A Schur complement for the quantum dimer model on a graph of twelve sites and 15 bonds

The bonds ⟨ij⟩ are 1–2, 2–3, 3–4, 3–5, 4–6, 5–6, 5–7, 6–8, 6–9, 7–9, 7–10, 8–11, 9–11, 9–12, 10–12. The states are the coverings of all sites by disjoint bonds. Each way of re-pairing two dimers has amplitude −t, and adds v to the energy of the covering that allows it. Enclose the lowest eigenvalue E₀ for
  (a) t = 1; v = −2
  (b) t = 1; v = −1
  (c) t = 2; v = 3
  (d) t = 1; v = −3

Bounds, including intermediate ones, are rounded outwards (lower ones down, upper ones up). Percentages come from the rounded numbers as printed.

(a) No off-diagonal element is positive, so by Perron–Frobenius some ground state is nonnegative and has every symmetry. The amplitudes are ψ₁ on [1–2 3–4 5–6 7–9 8–11 10–12], ψ₂ on [1–2 3–4 5–6 7–10 8–11 9–12], ψ₃ on [1–2 3–4 5–7 6–8 9–11 10–12], ψ₄ on [1–2 3–4 5–7 6–9 8–11 10–12], ψ₅ on [1–2 3–5 4–6 7–9 8–11 10–12], ψ₆ on [1–2 3–5 4–6 7–10 8–11 9–12]. On the amplitudes, H acts as
  (Hψ)₁ = −6ψ₁ − ψ₂ − ψ₄ − ψ₅
  (Hψ)₂ = −ψ₁ − 4ψ₂ − ψ₆
  (Hψ)₃ = −2ψ₃ − ψ₄
  (Hψ)₄ = −ψ₁ − ψ₃ − 4ψ₄
  (Hψ)₅ = −ψ₁ − 4ψ₅ − ψ₆
  (Hψ)₆ = −ψ₂ − ψ₅ − 4ψ₆

Single out ψ₁, which has the lowest diagonal entry. Call its index a, and write Hₐₖ for the coefficient of ψₖ in (Hψ)ₐ. The block Q of the other amplitudes has no positive off-diagonal element. So for any positive vector u, it exceeds the diagonal matrix of the ratios dₖ = (Qu)ₖ/uₖ by a sum of squares. Eliminating those amplitudes then proves H ≥ E, if E is below every dₖ and Σₖ HₐₖHₖₐ/(dₖ − E) ≤ Hₐₐ − E. With u = (1, …, 1) the ratios are −5, −3, −5, −5, −6, and E = −7.31 passes:
  1/(−5 + 7.31) + 1/(−5 + 7.31) + 1/(−5 + 7.31) ≤ 1.2988 ≤ −6 + 7.31 = 1.31.

With u = (4, 1, 4, 4, 3) the ratios are −19/4, −6, −17/4, −19/4, −20/3, and E = −7.17 passes:
  1/(−19/4 + 7.17) + 1/(−17/4 + 7.17) + 1/(−19/4 + 7.17) ≤ 1.1690 ≤ −6 + 7.17 = 1.17.

For an upper bound, ψ = (15, 6, 1, 5, 6, 4) has Hψ = (−107, −43, −7, −36, −43, −28) and ⟨H⟩ = (−1605 − 258 − 7 − 180 − 258 − 112)/(225 + 36 + 1 + 25 + 36 + 16) = −2420/339 ≤ −7.1386. Second-order perturbation theory, Hₐₐ − Σₖ HₐₖHₖₐ/(Hₖₖ − Hₐₐ), gives −6 − 1/2 − 1/2 − 1/2 = −7.5, provably too low.

Hence −7.17 ≤ E₀ ≤ −7.1386, a gap of 2.8% of the trial energy's depth below the best unsymmetrized configuration (at −6). Numerically (uncertified) E₀ ≈ −7.1390, so the lower bound has 99% of the slack.

(b) Now
  (Hψ)₁ = −3ψ₁ − ψ₂ − ψ₄ − ψ₅
  (Hψ)₂ = −ψ₁ − 2ψ₂ − ψ₆
  (Hψ)₃ = −ψ₃ − ψ₄
  (Hψ)₄ = −ψ₁ − ψ₃ − 2ψ₄
  (Hψ)₅ = −ψ₁ − 2ψ₅ − ψ₆
  (Hψ)₆ = −ψ₂ − ψ₅ − 2ψ₆

Single out ψ₁. With u = (1, …, 1) the ratios are −3, −2, −3, −3, −4, and E = −4.74 passes:
  1/(−3 + 4.74) + 1/(−3 + 4.74) + 1/(−3 + 4.74) ≤ 1.7242 ≤ −3 + 4.74 = 1.74.

For an upper bound, ψ = (7, 4, 1, 3, 4, 3) has Hψ = (−32, −18, −4, −14, −18, −14) and ⟨H⟩ = (−224 − 72 − 4 − 42 − 72 − 42)/(49 + 16 + 1 + 9 + 16 + 9) = −4.56. Second-order perturbation theory gives −3 − 1 − 1 − 1 = −6, provably too low.

Hence −4.74 ≤ E₀ ≤ −4.56, a gap of 12% of the trial energy's depth below the best unsymmetrized configuration (at −3). Numerically E₀ ≈ −4.5616, so the lower bound has over 99% of the slack.

(c) Now
  (Hψ)₁ = 9ψ₁ − 2ψ₂ − 2ψ₄ − 2ψ₅
  (Hψ)₂ = −2ψ₁ + 6ψ₂ − 2ψ₆
  (Hψ)₃ = 3ψ₃ − 2ψ₄
  (Hψ)₄ = −2ψ₁ − 2ψ₃ + 6ψ₄
  (Hψ)₅ = −2ψ₁ + 6ψ₅ − 2ψ₆
  (Hψ)₆ = −2ψ₂ − 2ψ₅ + 6ψ₆

Single out ψ₃. With u = (1, …, 1) the ratios are 3, 2, 4, 2, 2, and E = 1.43 passes:
  4/(4 − 1.43) ≤ 1.5565 ≤ 3 − 1.43 = 1.57.

With u = (2, 2, 3, 2, 2) the ratios are 2, 2, 14/3, 2, 2, and E = 1.66 passes:
  4/(14/3 − 1.66) ≤ 1.3304 ≤ 3 − 1.66 = 1.34.

For an upper bound, ψ = (5, 4, 16, 10, 4, 4) has Hψ = (9, 6, 28, 18, 6, 8) and ⟨H⟩ = (45 + 24 + 448 + 180 + 24 + 32)/(25 + 16 + 256 + 100 + 16 + 16) = 251/143 ≤ 1.7553. Second-order perturbation theory gives 3 − 4/3 ≈ 1.667, within the bounds.

Hence 1.66 ≤ E₀ ≤ 1.7553, a gap of 7.7% of the trial energy's depth below the best unsymmetrized configuration (at 3). Numerically E₀ ≈ 1.7538, so the lower bound has 98% of the slack.

(d) Now
  (Hψ)₁ = −9ψ₁ − ψ₂ − ψ₄ − ψ₅
  (Hψ)₂ = −ψ₁ − 6ψ₂ − ψ₆
  (Hψ)₃ = −3ψ₃ − ψ₄
  (Hψ)₄ = −ψ₁ − ψ₃ − 6ψ₄
  (Hψ)₅ = −ψ₁ − 6ψ₅ − ψ₆
  (Hψ)₆ = −ψ₂ − ψ₅ − 6ψ₆

Single out ψ₁. With u = (1, …, 1) the ratios are −7, −4, −7, −7, −8, and E = −10 passes:
  1/(−7 + 10) + 1/(−7 + 10) + 1/(−7 + 10) ≤ 1.0000 ≤ −9 + 10 = 1.

With u = (11, 2, 10, 11, 6) the ratios are −72/11, −8, −31/5, −72/11, −29/3, and E = −9.88 passes:
  1/(−72/11 + 9.88) + 1/(−31/5 + 9.88) + 1/(−72/11 + 9.88) ≤ 0.8716 ≤ −9 + 9.88 = 0.88.

For an upper bound, ψ = (26, 8, 1, 7, 8, 4) has Hψ = (−257, −78, −10, −69, −78, −40) and ⟨H⟩ = (−6682 − 624 − 10 − 483 − 624 − 160)/(676 + 64 + 1 + 49 + 64 + 16) = −2861/290 ≤ −9.8655. Second-order perturbation theory gives −9 − 1/3 − 1/3 − 1/3 = −10, provably too low.

Hence −9.88 ≤ E₀ ≤ −9.8655, a gap of 1.7% of the trial energy's depth below the best unsymmetrized configuration (at −9). Numerically E₀ ≈ −9.8660, so the lower bound has 97% of the slack.